Temple and Schur bounds for Mn₃ as a triangle

All 3 sites are Mn³⁺ (s = 2). H = Σ J Sᵢ·Sⱼ over 3 bonds (model values, cm⁻¹):
J = 12 on 2–3
J = 10 on 1–2
J = 9 on 1–3
Bound E(S), the lowest energy of total spin S, and find the ground state's spin.

Bounds are rounded outwards (lower ones down, upper ones up), and the terms of Schur's sum are rounded up. Errors and differences come from the printed numbers.

With S(…) summing spins, H is H₀ = 12 S₂·S₃ + 9 S₁·S(2,3) plus V = S₁·S₂. If S(2,3) has spin a, H₀ has Kambe's levels ε = 1.5 a(a+1) + 4.5 S(S+1) − 99. Also S₁·S₂ ≥ −2×(2 + 1) = −6.

By Weyl, a sector's nth level is at least its nth ε − 6; ρ is this bound for n = 2. Its first Kambe state has ⟨H⟩ = η ≥ E, where each bond of V adds J × projection factors × the dot product of the groups it joins. V's squared elements w to other states follow from 6j symbols, and only nonzero ones are listed. Temple gives E ≥ η − Σw/(ρ − η) if η < ρ. The Schur complement gives E ≥ L if L < ρ and Σ w/(ε − 6 − L) ≤ η − L.

S = 1, 3 multiplets: a = 1 at ε = −87, 2 at −81, 3 at −72.
  η = −87 + 1×(1/2)×(−3) = −88.5, and ρ = −87.
  To a = 2 at −81: w = 63/20 = 3.15
  Temple: E ≥ −88.5 − 3.15/1.5 ≥ −90.600.
  Schur: L = −89.677 works, as 3.15/2.677 ≤ 1.1767 ≤ 1.177.

S = 0, 1 multiplet: a = 2 at ε = −90.
  η = −90 + 1×(1/2)×(−6) = −93, which is E.

Diagonalization certifies −89.0775 ≤ E(1) ≤ −89.0774. Errors from that upper end, relative to η − E ≈ −88.5 + 89.0774 = 0.5774, with Schur and Ritz keeping the lowest Kambe states exactly:
  Weyl: ≥ −93 (679%)
  Temple: ≥ −90.600 (264%)
  1 state: ≥ −89.677 (104%), ≤ −88.5 (100%)
  2 states: ≥ −89.0796 (0.38%), ≤ −89.065 (2.1%)
With the true second level, about −83.1368, in place of ρ, Temple's formula would give −88.5 − 3.15/5.3632 ≈ −89.0873, an error of 1.7%.

For other spins Weyl gives E(2) ≥ −78 from a = 0, E(3) ≥ −48 from a = 1, E(4) ≥ −6 from a = 2, and no less for the rest. So S = 0 is lowest, by between −89.0775 + 93 = 3.9225 and −89.0774 + 93 = 3.9226 cm⁻¹.